Choosing operators to bound an ionization energy: one Cl–F σ bond and three lone pairs of ClF at 1.90 Å

ClF, with its nuclei 1.90 Å apart along z. We keep 8 electrons in 5 localized RHF/cc-pVDZ orbitals, and freeze the other 18. Filled in the mean field: 1 = py(F), 2 = px(Cl), 3 = py(Cl), 4 = σ(Cl–F). Empty: 5 = σ*(Cl–F).

Let a_p and b_p remove an up and a down electron from orbital p, and E_pq = a_p†a_q + b_p†b_q. Then H = Σ h_pq E_pq + ½ Σ (pq|rs) (E_pq E_rs − δ_qr E_ps) is defined by these rounded integrals, with h_pq = h_qp and (pq|rs) = (qp|rs) = (rs|pq). Any others are set to zero. That can drop small repulsion integrals, apart from their mean field, which we add to h. With that and the rounding, this H is only a model of the active space. Energies are in millihartree.
h11 = −3834, h22 = −3223, h33 = −3228, h44 = −4020, h55 = −3491, h13 = −28, h45 = 237
(11|11) = 911, (11|22) = 256, (11|33) = 258, (11|44) = 632, (11|55) = 511, (22|22) = 542, (22|33) = 482, (22|44) = 359, (22|55) = 409, (33|33) = 542, (33|44) = 359, (33|55) = 409, (44|44) = 643, (44|55) = 540, (55|55) = 515
(14|14) = 34, (15|15) = 21, (23|23) = 30, (24|24) = 12, (25|25) = 22, (34|34) = 12, (35|35) = 22, (45|45) = 193
(11|13) = −7, (11|45) = −251, (22|45) = 101, (33|13) = −2, (33|45) = 101, (44|45) = −132, (55|13) = −2, (55|45) = −49
(13|45) = 3, (14|15) = −24, (14|34) = 4, (14|35) = 4, (24|25) = 15, (34|35) = 15

Let E₁ be the lowest energy of this finite-basis H for 8 electrons with total spin 0 (sector 1), and E₂ that for 7 electrons with total spin 1/2 (sector 2), in the same orbitals. To bound E₂ − E₁ we need both energies from both sides. ⟨H⟩ is linear in the moments γ_pq = ⟨E_pq⟩ and Γ(pq|rs) = ⟨E_pq E_rs⟩ − δ_qr γ_ps, the spin-free one- and two-electron reduced density matrices (RDMs). As H is real, we can take the state to be real, with γ_pq = γ_qp and Γ(pq|rs) = Γ(rs|pq) = Γ(qp|sr). Minimizing ⟨H⟩ over all values of the moments that meet a chosen set of necessary conditions is a semidefinite program, and gives a lower bound (the variational 2-RDM method, or bootstrap).

Our operators are the excitations E_pq, the triplet excitations M_pq = √6 b_p†a_q, the singlet pairs S_pq = b_q a_p + b_p a_q, the triplet pairs T_pq = √6 a_q a_p, the hole pairs S† and T†, and c_p = √2 a_p and c†. The square roots only clear fractions. Averaging a state over all directions of its spin leaves γ and Γ unchanged, so we always do so, for trial states too. Then γ and Γ determine the averages of our operators' products. Normal ordering gives
⟨E_pq†E_rs⟩ = δ_pr γ_qs + Γ(qp|rs)
⟨M_pq†M_rs⟩ = 3δ_pr γ_qs − Γ(qp|rs) − 2Γ(qs|rp)
⟨S_pq†S_rs⟩ = Γ(pr|qs) + Γ(ps|qr)
⟨T_pq†T_rs⟩ = Γ(pr|qs) − Γ(ps|qr)
For holes, add 2δ_pq w_rs + 2δ_rs w_pq − δ_ps w_rq − δ_rq w_ps to each Γ(pq|rs), where w = δ − γ.

The N-representability conditions that we impose are:
- Sum rules, two for the number of electrons and one for the total spin: in sector 1, Σ γ_pp = 8, Σ_r Γ(pq|rr) = 7γ_pq and Σ_r Γ(pr|rq) = −2γ_pq, and in sector 2, Σ γ_pp = 7, Σ_r Γ(pq|rr) = 6γ_pq and Σ Γ(pq|qp) = −12.
- Box bounds: 0 ≤ γ_pp ≤ 2, 0 ≤ Γ(pp|qq) ≤ 4, and any other γ is within ±1 and Γ within ±2.
- ⟨A†A⟩ ≥ 0 for each single operator A above.
- The square O†O has ⟨O†O⟩ ≥ 0 for every real combination O of the operators in a chosen basis, so that their moment matrix ⟨A†B⟩ is positive semidefinite. It has a block for each type of operator, and the constant 1 counts as type E. Complete blocks give the P (S, T), Q (S†, T†) and G (E, M) conditions. With only two holes, as in sector 1, Q alone would already be exact.

This H is small enough to diagonalize, so we do that first. To make a trial state for each sector, we take the main kets of its exact lowest state, and optimize and round their amplitudes. Each trial state, which we don't normalize, gives an upper bound. In its kets, pq creates the singlet pair a_p†b_q† + a_q†b_p†, pp creates a_p†b_p†, and a lone p creates a_p†.
ψ₁ = 200|11 22 33 44⟩ − 45|11 22 33 55⟩ − 7|11 22 44 55⟩ + 6|11 22 33 45⟩ − 6|11 33 44 55⟩ − 4|22 33 44 55⟩ − 3|13 22 44 55⟩
Its energy is U₁ ≈ −16809.047, and its correlation energy, counted from its first ket, is 45. The orbitals hold 2.00, 2.00, 2.00, 1.90 and 0.10 electrons.

ψ₂ = 50|11 22 44 3⟩ − 20|22 33 44 1⟩ − 11|11 22 55 3⟩ + 9|11 22 45 3⟩ + 5|22 33 45 1⟩ + 3|11 22 35 4⟩ + 3|33 44 55 1⟩ − 2|22 44 55 3⟩
Its energy is U₂ ≈ −16323.855. The orbitals hold 1.85, 1.99, 1.14, 1.87 and 0.14 electrons, each rounded separately. We also solve each sector with complete blocks beforehand, and use those bounds and the exact energies to decide when to stop.

Each sector's gap is its U minus its lower bound, a gain is a rise of that bound, and the window on E₂ − E₁ is the sum of the two gaps. We use one basis for both sectors. We start with the operators that act only within orbitals {1} or {2, 3, 4, 5}:
Complete blocks: c, c†
Block E: all but E12, E13, E14, E15, E21, E31, E41 and E51
Block M: all but M12, M13, M14, M15, M21, M31, M41 and M51
Block S: all but S12, S13, S14 and S15
Block S†: all but S12†, S13†, S14† and S15†
Block T: all but T12, T13, T14 and T15
Block T†: all but T12†, T13†, T14† and T15†
The bounds are then −16933.2 and −16474.5.

At each step we look for single operators or groups of up to three that would rule out either sector's minimizer, and shortlist them by cheap estimates that use the trial states. We try each candidate by solving both sectors again, and keep the one that narrows the window most per operator. Those that we show or work through are picked afterwards: the winner, the best for each sector alone, and a sample that favours the better ones. We give each with the lowest eigenvalue that its block would have at each sector's minimizer. It can gain only where that is negative. Choices are made before rounding, and ties or very near ties are broken arbitrarily. Gains, losses and computed bounds follow from the rounded gaps, so a very small gain or loss shows as zero. Moments, matrix entries, weights and other diagnostics are each rounded from unrounded values, so they can disagree in the last digits, or show as zero when small. Numbers are computed in floating point unless they are called proved. Proved bounds are rounded outwards, and their differences come from the printed numbers. By the minimizer we mean the optimal moments, taken near their analytic centre if they aren't unique.

The dual solution is a certificate: it writes ⟨H⟩ as the bound plus nonnegative terms, such as weighted squares. A term's slack is its value in ψ, so the slacks add up to the gap and show where the bound, or ψ, falls short. In a tight certificate, an operator's square can therefore have a large weight only if the operator nearly annihilates ψ. A certificate's split into squares isn't unique, so squares that we quote in different places can come from different splits.

Step 1. The gaps are 124.2 and 150.6. We try 15 candidates, and show 7.
Sector 1. Terms with most slack, taking at most one from each block: 10(2 − Γ(11|13)) has 20; 8.0(2 + Γ(14|53)) has 16.
Sector 1. The off-diagonal moments that lower the minimizer's energy most, relative to ψ₁, are Γ(11|13) = 2 (0.00 in ψ₁; coefficient −14 in ⟨H⟩, counting every term with this moment), Γ(14|53) = −2 (0.00 in ψ₁; coefficient 8 in ⟨H⟩) and Γ(14|35) = −2 (0.00 in ψ₁; coefficient 8 in ⟨H⟩).
The minimizer in sector 1 has Γ(14|43) = −2 (0.00 in ψ₁; coefficient 8 in ⟨H⟩), Γ(13|44) = −2 (0.00 in ψ₁; coefficient 0 in ⟨H⟩), γ33 = 1.99, γ44 = 1.90, Γ(11|33) = 3.98, Γ(13|31) = −1.99 and Γ(44|44) = 1.90. For O = M13 − M44,
⟨O†O⟩ = [3γ33 − 2Γ(11|33) − Γ(13|31)] + [3γ44 − 3Γ(44|44)] + 2[Γ(13|44) + 2Γ(14|43)] = 0.00 + 0.00 − 12.00 = −12.00, against less than 0.1 in ψ₁.
add | eigenvalue in sector 1 | in sector 2 | gain in sector 1 | in sector 2
E14 | −3.8 | −3.7 | 63.1 | 59.2
E41 | −3.8 | −3.6 | 60.5 | 56.2
M13 | −11 | −11 | 67.7 | 54.8
M14 | −10 | −8.4 | 45.8 | 32.1
M15 | −5.9 | −6.2 | 13.8 | 14.1
S13† | −6.2 | −5.5 | 44.0 | 38.8
S15† | −4.1 | −4.0 | 24.0 | 22.9
We keep M13, which moves an electron from py(Cl) to py(F) and flips its spin. Since M13 puts an electron into the nearly full py(F), it nearly annihilates ψ₁, and its square averages to only 0.0023 there. The new certificate in sector 1 has M13 in the square of M13 − 0.25 M44 − 0.25 M45 + 0.21 M11, with weight 8.0, and its cross terms with M13 supply all of the coefficient 8 of Γ(14|53) in ⟨H⟩.

Step 2. The gaps are 56.5 and 95.8. We try 17 candidates, and show 9.
The minimizer in sector 2 has Γ(14|34) = −2 (0.00 in ψ₂; coefficient 8 in ⟨H⟩), γ33 = 1.20, γ44 = 1.84, Γ(14|41) = −1.29 and Γ(34|43) = −0.96. For O = E43 + 0.9 E14,
⟨O†O⟩ = [γ33 + Γ(34|43)] + 0.81[γ44 + Γ(14|41)] + 1.8Γ(14|34) = 0.24 + 0.45 − 3.60 = −2.91, against 0.21 in ψ₂.
add | eigenvalue 1 | eigenvalue 2 | gain 1 | gain 2
E13 | −3.6 | −3.6 | 23.8 | 36.9
E14 | −2.7 | −2.7 | 34.8 | 34.9
E31 | −3.6 | −3.3 | 24.0 | 24.0
E41 | −2.9 | −2.7 | 33.9 | 34.3
M12 | −3.0 | 0 | 7.9 | 0.0
M14 | −6.9 | −6.5 | 20.0 | 22.8
T15 | −1.9 | −2.6 | 2.2 | 7.4
T12† | −3.0 | −3.2 | 8.1 | 8.3
T15† | −3.3 | −2.4 | 4.1 | 3.6
We keep E14, which moves an electron from σ(Cl–F) to py(F). The operator E14 + 0.4 E34 puts an electron into the combination of orbitals φ1 + 0.4φ3 (where φ_p is orbital p), which already holds 1.96 electrons. So its square averages to only 0.035 in ψ₂, against 0.14 for E14 alone. The new certificate in sector 2 has E14 in the square of E14 + 0.55 E34 + 0.55 E43 + 0.55 E53 + …, with weight 7.3, and its cross terms with E14 supply all of the coefficient 8 of Γ(14|34) in ⟨H⟩.

Step 3. The gaps are 21.65 and 60.9. We try 17 candidates, and show 8.
The minimizer in sector 2 has Γ(13|45) = −2 (−0.16 in ψ₂; coefficient 6 in ⟨H⟩), γ11 = 1.39, γ55 = 0.61, Γ(13|31) = −0.25 and Γ(45|54) = −0.44. For O = E45 + 0.8 E31,
⟨O†O⟩ = [γ55 + Γ(45|54)] + 0.64[γ11 + Γ(13|31)] + 1.6Γ(13|45) = 0.17 + 0.73 − 3.20 = −2.30, against 0.48 in ψ₂.
add | eigenvalue 1 | eigenvalue 2 | gain 1 | gain 2
E13 | −3.1 | −2.6 | 20.29 | 33.7
E31 | −3.3 | −2.4 | 20.10 | 18.6
M15 | −4.4 | −3.7 | 20.18 | 15.2
M31 | −0.41 | −2.2 | 0.69 | 15.0
S14, S15 | −1.2 | −1.5 | 11.57 | 12.3
S15 | −0.86 | −0.86 | 6.80 | 5.1
T12† | −3.0 | −1.7 | 7.87 | 3.1
T14† | −2.8 | −2.0 | 11.00 | 9.8
We keep E13, which moves an electron from py(Cl) to py(F). The new certificate in sector 2 has E13 in the square of E33 + 0.75 E13 + 0.16 E54 − 1.53 + …, with weight 25, and its cross terms with E13 supply all of the coefficient 6 of Γ(13|45) in ⟨H⟩.

Step 4. The gaps are 1.356 and 27.15. We try 18 candidates, and show 10.
Sector 1. Slack in each block or other part of the certificate, leaving out any that rounds to zero: E 1.09, M 0.03, S† 0.24.
Sector 1. Terms with most slack: the square of E14 + 0.12 E34 + 0.1 E35 + 0.08 E43 + … with weight 52 has 0.54; the square of S11† + 0.23 S33† + 0.16 S22† − 0.12 S45† + … with weight 74 has 0.24.
The minimizer in sector 1 has Γ(13|54) = 0.026 (0.000 in ψ₁; coefficient 6 in ⟨H⟩), Γ(33|55) = 0.223 (0.201 in ψ₁), γ44 = 1.903, γ55 = 0.119, Γ(11|44) = 3.784, Γ(14|41) = −1.892, Γ(14|53) = 0.005 and Γ(35|53) = −0.110. For O = M35 + 0.9 M14,
⟨O†O⟩ = [3γ55 − 2Γ(33|55) − Γ(35|53)] + 0.81[3γ44 − 2Γ(11|44) − Γ(14|41)] − 1.8[2Γ(13|54) + Γ(14|53)] = 0.021 + 0.027 − 0.103 = −0.055, against 0.011 in ψ₁.
add | eigenvalue 1 | eigenvalue 2 | gain 1 | gain 2
E15 | −0.12 | −0.35 | 0.409 | 3.41
E31 | −0.10 | −0.27 | 0.287 | 7.39
E41 | −0.092 | −0.24 | 0.607 | 0.62
M14 | −0.047 | −0.018 | 0.188 | 0.00
M15 | −0.21 | −0.72 | 0.252 | 0.93
M31 | −0.13 | −0.54 | 0.265 | 3.75
S14 | 0.014 | −0.060 | 0.000 | 0.13
T13† | −0.13 | −0.34 | 0.000 | 0.00
T14† | −0.25 | −0.37 | 0.569 | 3.19
T15† | −0.031 | 0 | 0.398 | 0.00
We keep E31, which moves an electron from py(F) to py(Cl).

Step 5. The gaps are 1.069 and 19.76. We try 20 candidates, and show 7.
The minimizer in sector 2 has Γ(15|43) = 0.69 (0.08 in ψ₂; coefficient 0 in ⟨H⟩) and Γ(11|44) = 3.00 (3.46 in ψ₂). For A = S14†, B = S15† and C = S35†,
⟨A†A⟩ = 2 − γ11 − γ44 + Γ(11|44) + Γ(14|41) = 0
⟨A†B⟩ = −γ45 + Γ(11|45) + Γ(14|51) = 0.28, ⟨B†B⟩ = 2 − γ11 − γ55 + Γ(11|55) + Γ(15|51) = 0.23
⟨A†C⟩ = Γ(13|45) + Γ(15|43) = 0.41, ⟨B†C⟩ = −γ13 + Γ(13|55) + Γ(15|53) = −0.16, ⟨C†C⟩ = 2 − γ33 − γ55 + Γ(33|55) + Γ(35|53) = 0.52
So O = A − 0.6B − 0.6C has ⟨O†O⟩ = −0.67, against 0.17 in ψ₂.
add | eigenvalue 1 | eigenvalue 2 | gain 1 | gain 2
E15 | −0.019 | −0.52 | 0.194 | 2.12
E41 | −0.084 | −0.32 | 0.595 | 0.80
M15 | −0.15 | −0.74 | 0.158 | 0.35
M31 | −0.035 | −0.80 | 0.102 | 1.31
S15 | 0.014 | −0.21 | 0.000 | 0.86
S14†, S15† | −0.022 | −0.41 | 0.809 | 7.87
T13† | −0.13 | −0.41 | 0.000 | 0.00
We keep S14† and S15†. To see why S15† and S35† go together, note that S15†|22 33 44 1⟩ = S35†|11 22 44 3⟩. These kets have amplitudes −20 and 50 in ψ₂, so they cancel in S15† + 0.4 S35†. Its square averages to 0.012 in ψ₂, against 0.13 for S15† alone. The new certificate in sector 2 has S15† in the square of S14† − 0.85 S15† + 0.43 S34† − 0.17 S35†, with weight 28, and its cross terms with S15† supply all of the coefficient −48 of Γ(14|51) in ⟨H⟩.

Step 6. The gaps are 0.260 and 11.89. We try 16 candidates, and show 10.
Sector 2. Terms with most slack: the square of E35 + 0.65 E14 + 0.32 E34 + 0.28 E43 + … with weight 22 has 2.0; the square of M44 + 0.83 M13 − 0.56 M45 + 0.45 M33 + … with weight 7.6 has 1.7; the square of S22† + 0.79 S11† + 0.53 S33† + 0.5 S44† + … with weight 26 has 1.1.
The minimizer in sector 2 has γ13 = 0.36 (0.29 in ψ₂; coefficient −56 in ⟨H⟩) and Γ(11|44) = 3.23 (3.46 in ψ₂). For A = T14† and B = T34†,
⟨A†A⟩ = 6 − 3γ11 − 3γ44 + Γ(11|44) − Γ(14|41) = 0
⟨A†B⟩ = −3γ13 + Γ(13|44) − Γ(14|43) = −0.22, ⟨B†B⟩ = 6 − 3γ33 − 3γ44 + Γ(33|44) − Γ(34|43) = 0.21
So O = A + 0.6B has ⟨O†O⟩ = −0.19, against 0.11 in ψ₂.
add | eigenvalue 1 | eigenvalue 2 | gain 1 | gain 2
E41 | −0.031 | −0.24 | 0.239 | 0.73
E51 | −0.000001 | −0.010 | 0.000 | 0.00
M12 | −0.00051 | 0 | 0.000 | 0.00
M15 | −0.048 | −0.56 | 0.000 | 0.49
M51 | −0.0018 | 0 | 0.000 | 0.00
S13 | 0.0036 | −0.11 | 0.000 | 0.00
S12† | −0.000006 | −0.0037 | 0.000 | 0.04
S13† | −0.064 | −0.26 | 0.011 | 0.28
T12† | −0.000019 | −0.021 | 0.000 | 0.10
T14† | −0.0011 | −0.23 | 0.010 | 3.21
We keep T14†, which puts a triplet pair into py(F) and σ(Cl–F). Since T14† puts an electron into the nearly full σ(Cl–F), it nearly annihilates ψ₂, and its square averages to only 0.023 there. The new certificate in sector 2 has T14† in the square of T14† + 0.12 T35† + 0.08 T34†, with weight 44, and its cross terms with T14† supply −22 of the coefficient −56 of γ13 in ⟨H⟩.

Step 7. The gaps are 0.250 and 8.68. We try 17 candidates, and show 9.
Sector 2. Slack by part: single operators 0.3, E 3.9, M 1.0, S 0.1, S† 2.9, T† 0.5.
Sector 2. Terms with most slack: the square of E45 − 0.94 E11 − 0.62 E44 + 2.75 + … with weight 265 has 1.7; the square of S22† + 0.73 S11† + 0.67 S33† + 0.66 S44† + … with weight 21 has 1.3; the square of M44 + 0.85 M13 + 0.66 M55 − 0.61 M45 + … with weight 3.1 has 0.7.
Sector 2. Off the diagonal, the energy is lowered most by Γ(45|54) = 0.00 (0.04 in ψ₂; coefficient 193 in ⟨H⟩), Γ(45|45) = −0.372 (−0.343 in ψ₂; coefficient 193 in ⟨H⟩), γ45 = 0.112 (0.120 in ψ₂; coefficient 474 in ⟨H⟩) and Γ(34|53) = −0.22 (−0.11 in ψ₂; coefficient 30 in ⟨H⟩).
The minimizer in sector 2 has γ55 = 0.19 (0.14 in ψ₂) and Γ(14|35) = −0.07 (0.00 in ψ₂; coefficient 8 in ⟨H⟩). For A = T13† and B = T45†,
⟨A†A⟩ = 6 − 3γ11 − 3γ33 + Γ(11|33) − Γ(13|31) = 0
⟨A†B⟩ = Γ(14|35) − Γ(15|34) = −0.068, ⟨B†B⟩ = 6 − 3γ44 − 3γ55 + Γ(44|55) − Γ(45|54) = 0
So O = A + B has ⟨O†O⟩ = −0.14, against 0.012 in ψ₂.
add | eigenvalue 1 | eigenvalue 2 | gain 1 | gain 2
E15 | −0.00024 | −0.0021 | 0.000 | 0.00
E41 | −0.032 | −0.010 | 0.231 | 0.04
E51 | −0.000001 | −0.0024 | 0.000 | 0.00
M14 | −0.00030 | −0.049 | 0.000 | 0.13
M51 | −0.0021 | 0 | 0.000 | 0.00
S12† | −0.000037 | −0.0038 | 0.000 | 0.00
S13† | −0.065 | −0.064 | 0.014 | 0.06
T13† | −0.064 | −0.068 | 0.000 | 0.00
T15† | −0.0020 | −0.075 | 0.086 | 0.34
We keep T15†, which puts a triplet pair into py(F) and σ*(Cl–F). The operator T15† + 0.4 T35† puts an electron into the combination of orbitals φ1 + 0.4φ3, which already holds 1.96 electrons. So its square averages to only 0.069 in ψ₂, against 0.40 for T15† alone. The new certificate in sector 2 has T15† in the square of T15† + 0.72 T14† − 0.68 T34† + 0.47 T35†, with weight 3.2, and its cross terms with T15† supply −9.1 of the coefficient −56 of γ13 in ⟨H⟩.

With 8 operators added, the gaps are 0.164 and 8.34. We stop here, because little is left to gain in this way. Complete blocks would leave 0.007 and 7.21. This is what each of the earlier choices is now worth:
operators | loss in sector 1 if removed | in sector 2
M13 | 0.018 | 0.27
E14 | 31.8 | 32.6
E13 | 0.005 | 18.18
E31 | 0.001 | 2.28
S14†, S15† | 0.575 | 7.87
T14† | 0.033 | 3.55

The sum-of-squares certificate for the conditions that we chose, rounded to rational numbers and verified in exact arithmetic, proves E₁ ≥ −16809.211. These are some of its main squares:
weight | operator | slack
307 | S45† − 0.14 S44† − 0.04 S11† + … | 0.003
213 | S44† + 0.23 S55† + 0.03 S11† + … | 0.001
136 | S22† + 0.05 S33† + 0.03 S55† | 0.002
31 | M44 + 0.99 M11 + 0.92 M55 + 0.92 M33 + … | 0.001
Note that S44†|11 22 33 55⟩ = S55†|11 22 33 44⟩. These kets have amplitudes −45 and 200 in ψ₁, so they cancel in S44† + 0.23 S55†. Its square averages to 0.0001 in ψ₁, against 0.19 for S44† alone.

The sum-of-squares certificate for the conditions that we chose, rounded to rational numbers and verified in exact arithmetic, proves E₂ ≥ −16332.20. These are some of its main squares:
weight | operator | slack
265 | E45 − 0.95 E11 − 0.61 E44 + 2.74 + … | 1.7
40 | S44† + 0.2 S55† − 0.11 S45† + 0.03 S33† | 0.6
25 | E35 + 0.79 E14 + 0.42 E34 + 0.2 E43 + … | 1.6
14 | M45 − 0.21 M55 − 0.19 M54 + 0.17 M13 + … | 0.3
Note that S44†|11 22 55 3⟩ = S55†|11 22 44 3⟩. These kets have amplitudes −11 and 50 in ψ₂, so they cancel in S44† + 0.22 S55†. Its square averages to 0.024 in ψ₂, against 0.15 for S44† alone.

With the trial states, we have proved −16809.22 ≤ E₁ ≤ −16809.04 and −16332.20 ≤ E₂ ≤ −16323.85, and so 476.84 ≤ E₂ − E₁ ≤ 485.37. In particular, sector 1 is the lower. This holds for this rounded H, and is not a bound for the real molecule. Our earlier diagonalization gave E₂ − E₁ ≈ 484.12.